The anatomy of a DQG certificate for ZnF⁻ at 3.7 Å, (8e, 7o)

The bond is stretched from 1.86 to 3.7 Å. H is the Coulomb Hamiltonian of 8 electrons in the 7 natural orbitals of a ¹A₁ CASSCF/cc-pVDZ solution, with 16 inner orbitals (9 a₁, 1 a₂, 3 b₁, 3 b₂) kept full. This finite model is defined by its integrals in double precision, and its lower bounds say nothing about the continuum.

Orbitals (C2v labels; outer means beyond the valence shells):
1 (a₁): F 2sσ
2 (b₁), 3 (b₂): F 2pπ
4 (a₁): F 2pσ
5 (a₁): outer F pσ
6 (b₁), 7 (b₂): outer F pπ

The determinant Φ with occupations |2222000⟩ lies at −1877.2320 hartree. E is H's lowest singlet eigenvalue, in millihartree (mEh) from there, and −E will be called the correlation energy. Which spin and symmetry blocks of the D, Q and G conditions carry the lower bound, and which squares hold its slack?

Energy bounds are rounded outwards (lower ones down, upper ones up). The gaps and percentages that follow come from the printed numbers, except the channels' shares in Φ and Ψ, which are rounded to add up to 100%.

⟨H⟩ is linear in the one- and two-electron density matrices (the moments), so its minimum under conditions that every state obeys is a lower bound, here certified in interval arithmetic. The minimizing moments are called the optimum. With annihilators a, occupations n = a†a and their total N, ⟨B†B⟩ ≥ 0 for any linear combination B of monomials aa (D), a†a† (Q) or a†a (G). For aaa (T1) or a†aa (T2), the three-electron terms cancel in ⟨B†B + BB†⟩ ≥ 0. T2′ is ⟨B†B + CC†⟩ ≥ 0, where C is of type a†aa and B adds single annihilators to it. The moments are spin-invariant, and obey the sum rules ⟨X(N − 8)⟩ = ⟨XS_z⟩ = 0 for X = 1 or a†a. So the 8 electrons form 10 singlet and 18 triplet pairs, and the 6 holes 6 and 9. The singlet operators are P(p,q) = (a_p↑a_q↓ + a_q↑a_p↓)/√2, P(p,p) = a_p↑a_p↓ and C(p,q) = (a†_p↑a_q↑ + a†_p↓a_q↓)/√2, and the triplets are represented by R(p,q) = a_p↑a_q↑ and M(p,q) = a†_p↑a_q↓. Each condition thus splits into a singlet and a triplet channel, which are matrices with a row for each operator.

Full CI (142 ¹A₁ functions) gives a state Ψ with the leading weights |2222000⟩ 0.975, |2121110⟩ 0.0052, |2211101⟩ 0.0052, |2112011⟩ 0.0044, |2220200⟩ 0.0042, |2022020⟩ 0.0026 and occupations 2.000, 1.985, 1.985, 1.981, 0.020, 0.016, 0.016. Ψ proves E ≤ −92.1605 and is numerically exact, so a lower bound's gap to that is its own slack. DQG gives E ≥ −93.748 in 0.2 s, a gap of 1.5875 mEh, or 1.7% of the correlation energy.

The multipliers found write H − L = Σ w B†B, with L the bound and w ≥ 0 in mEh, up to the sum rules and the spin average. So in Φ the squares add up to −L = 93.748 mEh. These are the largest, with the leading terms of each normalized B (all such details are uncertified).
block | terms of B that annihilate Φ | its other terms | w | ⟨B†B⟩ in Φ | product
G singlet A₁ | 0.59 C(2,6) + 0.59 C(3,7) − 0.51 C(4,5) + … | −0.12 C(5,4) + 0.11 C(6,2) + 0.11 C(7,3) + … | 2085 | 0.036 | 75.1
G triplet A₁ | 0.60 M(2,6) + 0.60 M(3,7) − 0.48 M(4,5) + … | 0.05 M(5,4) − 0.04 M(6,2) − 0.04 M(7,3) + … | 1421 | 0.0060 | 8.53
D singlet A₁ | 0.58 P(6,6) + 0.58 P(7,7) + 0.56 P(5,5) + … | 0.05 P(4,4) + 0.04 P(2,2) + 0.04 P(3,3) + 0.02 P(1,1) | 528 | 0.0052 | 2.75
Q singlet A₁ | 0.58 P†(4,4) + 0.56 P†(2,2) + 0.56 P†(3,3) + … | 0.04 P†(5,5) + 0.04 P†(6,6) + 0.04 P†(7,7) | 522 | 0.0045 | 2.35
That is 95% of the sum.

In Ψ they add up to the gap, and the bound would be exact if every B annihilated Ψ. These are the largest there.
block | terms of B that annihilate Φ | its other terms | w | ⟨B†B⟩ in Ψ | product
G singlet A₁ | 0.59 C(2,6) + 0.59 C(3,7) − 0.51 C(4,5) + … | −0.12 C(5,4) + 0.11 C(6,2) + 0.11 C(7,3) + … | 2085 | 0.00019 | 0.396
G singlet A₁ | 0.84 C(4,5) + 0.37 C(2,6) + 0.37 C(3,7) + … | 0.06 C(4,4) − 0.03 C(2,2) − 0.03 C(3,3) − 0.02 C(6,2) − 0.02 C(7,3) + … | 684 | 0.00017 | 0.116
G singlet B₁ | 0.70 C(4,6) − 0.65 C(2,5) + 0.17 C(1,2) + … | 0.01 C(5,2) + … | 703 | 0.00014 | 0.0984
G singlet B₂ | 0.70 C(4,7) − 0.65 C(3,5) + 0.17 C(1,3) + … | 0.01 C(5,3) + … | 703 | 0.00014 | 0.0984
That is 45% of the sum.

Each channel's share of those two sums, over all its squares before rounding, and the bound without it:
channel | rows | in Φ | in Ψ | E ≥ without it | factor on the gap
D singlet | 28 | 3% | 2% | −95.72 | ×2.24
D triplet | 21 | < 1% | 1% | −93.749 | ×1.00
Q singlet | 28 | 5% | 8% | −101.29 | ×5.75
Q triplet | 21 | < 1% | 4% | −94.127 | ×1.24
G singlet | 49 | 82% | 73% | −545 | ×285
G triplet | 49 | 10% | 12% | −99.22 | ×4.45

Without the G singlet, the optimum violates G, for example on orbitals 2, 3 [F 2pπ] and 6, 7 [outer F pπ]. Take B₁ = a†₇↑a₃↑, B₂ = a†₆↓a₂↓ and B₃ = a†₂↑a₆↑.
rounded mean of | Ψ | optimum
B₁†B₁ = n₃↑(1−n₇↑) = n₃↑ − n₃↑n₇↑ | 0.992 | 0.942
B₂†B₂ = n₂↓(1−n₆↓) = n₂↓ − n₂↓n₆↓ | 0.992 | 0.942
B₃†B₃ = (1−n₂↑)n₆↑ = n₆↑ − n₂↑n₆↑ | 0.007 | 0.058
B₁†B₂ = a†₃↑a₇↑a†₆↓a₂↓ = −a†₃↑a†₆↓a₇↑a₂↓ | 0.005 | 0.000
B₁†B₃ = a†₃↑a₇↑a†₂↑a₆↑ = a†₂↑a†₃↑a₇↑a₆↑ | −0.029 | −0.233
B₂†B₃ = a†₂↓a₆↓a†₂↑a₆↑ = a†₂↑a†₂↓a₆↓a₆↑ | −0.052 | −0.233
For B = B₁ + B₂ + 3B₃, the last column gives ⟨B†B⟩ = 0.942 + 0.942 + 9×0.058 + 2×0.000 − 6×0.233 − 6×0.233 = −0.390, against 1.571 in Ψ.

Without the Q singlet, the optimum violates Q, for example on orbitals 1 [F 2sσ], 4 [F 2pσ] and 5 [outer F pσ]. Take B₁ = a†₅↑a†₅↓, B₂ = a†₄↑a†₄↓ and B₃ = a†₁↑a†₁↓.
rounded mean of | Ψ | optimum
B₁†B₁ = (1−n₅↑)(1−n₅↓) = 1 − n₅↑ − n₅↓ + n₅↑n₅↓ | 0.9848 | 0.9851
B₂†B₂ = (1−n₄↑)(1−n₄↓) = 1 − n₄↑ − n₄↓ + n₄↑n₄↓ | 0.0044 | 0.0043
B₃†B₃ = (1−n₁↑)(1−n₁↓) = 1 − n₁↑ − n₁↓ + n₁↑n₁↓ | 0.0002 | 0.0010
B₁†B₂ = a₅↓a₅↑a†₄↑a†₄↓ = a†₄↑a†₄↓a₅↓a₅↑ | −0.0650 | −0.0732
B₁†B₃ = a₅↓a₅↑a†₁↑a†₁↓ = a†₁↑a†₁↓a₅↓a₅↑ | −0.0076 | −0.0304
B₂†B₃ = a₄↓a₄↑a†₁↑a†₁↓ = a†₁↑a†₁↓a₄↓a₄↑ | 0.0006 | −0.0017
For B = B₁ + 7B₂ + 6B₃, the last column gives ⟨B†B⟩ = 0.9851 + 49×0.0043 + 36×0.0010 − 14×0.0732 − 12×0.0304 − 84×0.0017 = −0.3006, against 0.2568 in Ψ.

Without the G triplet, the optimum violates G, for example on orbitals 2 [F 2pπ], 4 [F 2pσ], 5 [outer F pσ] and 6 [outer F pπ]. Take B₁ = a†₆↑a₂↓, B₂ = a†₅↑a₄↓ and B₃ = a†₄↑a₅↓.
rounded mean of | Ψ | optimum
B₁†B₁ = n₂↓(1−n₆↑) = n₂↓ − n₂↓n₆↑ | 0.9874 | 0.9875
B₂†B₂ = n₄↓(1−n₅↑) = n₄↓ − n₄↓n₅↑ | 0.9850 | 0.9847
B₃†B₃ = (1−n₄↑)n₅↓ = n₅↓ − n₄↑n₅↓ | 0.0046 | 0.0065
B₁†B₂ = a†₂↓a₆↑a†₅↑a₄↓ = −a†₂↓a†₅↑a₆↑a₄↓ | −0.0012 | −0.0018
B₁†B₃ = a†₂↓a₆↑a†₄↑a₅↓ = −a†₂↓a†₄↑a₆↑a₅↓ | −0.0097 | −0.0261
B₂†B₃ = a†₄↓a₅↑a†₄↑a₅↓ = −a†₄↑a†₄↓a₅↓a₅↑ | 0.0650 | 0.0815
For B = B₁ − 2B₂ + 23B₃, the last column gives ⟨B†B⟩ = 0.9875 + 4×0.9847 + 529×0.0065 + 4×0.0018 − 46×0.0261 − 92×0.0815 = −0.3266, against 0.9394 in Ψ.

Without the D singlet, the optimum violates D, for example on orbitals 4 [F 2pσ] and 5 [outer F pσ]. Take B₁ = a₄↓a₄↑ and B₂ = a₅↓a₅↑.
rounded mean of | Ψ | optimum
B₁†B₁ = n₄↑n₄↓ | 0.9850 | 0.9856
B₂†B₂ = n₅↑n₅↓ | 0.0045 | 0.0044
B₁†B₂ = a†₄↑a†₄↓a₅↓a₅↑ | −0.0650 | −0.0716
In the last column the cross term's size exceeds the Cauchy–Schwarz limit √(0.9856×0.0044) = 0.0659. For B = B₁ + 12B₂, ⟨B†B⟩ = 0.9856 + 144×0.0044 − 24×0.0716 = −0.0992, against 0.0730 in Ψ.

Without the Q triplet, the optimum violates Q, for example on orbitals 1 [F 2sσ], 2, 3 [F 2pπ], 5 [outer F pσ] and 6, 7 [outer F pπ]. Take B₁ = a†₂↑a†₆↑, B₂ = a†₃↑a†₇↑ and B₃ = a†₁↑a†₅↑.
rounded mean of | Ψ | optimum
B₁†B₁ = (1−n₂↑)(1−n₆↑) = 1 − n₂↑ − n₆↑ + n₂↑n₆↑ | 0.00026 | 0.00015
B₂†B₂ = (1−n₃↑)(1−n₇↑) = 1 − n₃↑ − n₇↑ + n₃↑n₇↑ | 0.00026 | 0.00015
B₃†B₃ = (1−n₁↑)(1−n₅↑) = 1 − n₁↑ − n₅↑ + n₁↑n₅↑ | 0.00015 | 0.00014
B₁†B₂ = a₆↑a₂↑a†₃↑a†₇↑ = a†₃↑a†₇↑a₆↑a₂↑ | −0.00010 | −0.00011
B₁†B₃ = a₆↑a₂↑a†₁↑a†₅↑ = a†₁↑a†₅↑a₆↑a₂↑ | 0.00005 | 0.00016
B₂†B₃ = a₇↑a₃↑a†₁↑a†₅↑ = a†₁↑a†₅↑a₇↑a₃↑ | 0.00005 | 0.00016
For B = B₁ + B₂ − B₃, the last column gives ⟨B†B⟩ = 0.00015 + 0.00015 + 0.00014 − 2×0.00011 − 2×0.00016 − 2×0.00016 = −0.00042, against 0.00027 in Ψ.

Dropping a single symmetry block of G gives these lower bounds, and factors on the gap.
symmetry | rows | singlet | triplet
A₁ | 17 | −545 (×285) | −99.21 (×4.44)
A₂ | 8 | −96.89 (×2.98) | −93.750 (×1.00)
B₁ | 12 | −97.23 (×3.19) | −93.761 (×1.01)
B₂ | 12 | −97.23 (×3.19) | −93.761 (×1.01)

Adding three-index channels to DQG, one at a time:
added | rows | E ≥ | gap closed | seconds
T1 doublet | 112 | −93.467 | 18% | 0.3
T1 quartet | 35 | −93.723 | 1.6% | 0.2
T2′ doublet | 350 | −92.3239 | 90% | 0.8
T2′ quartet | 147 | −93.317 | 27% | 0.3
all four | 644 | −92.3239 | 90% | 1.1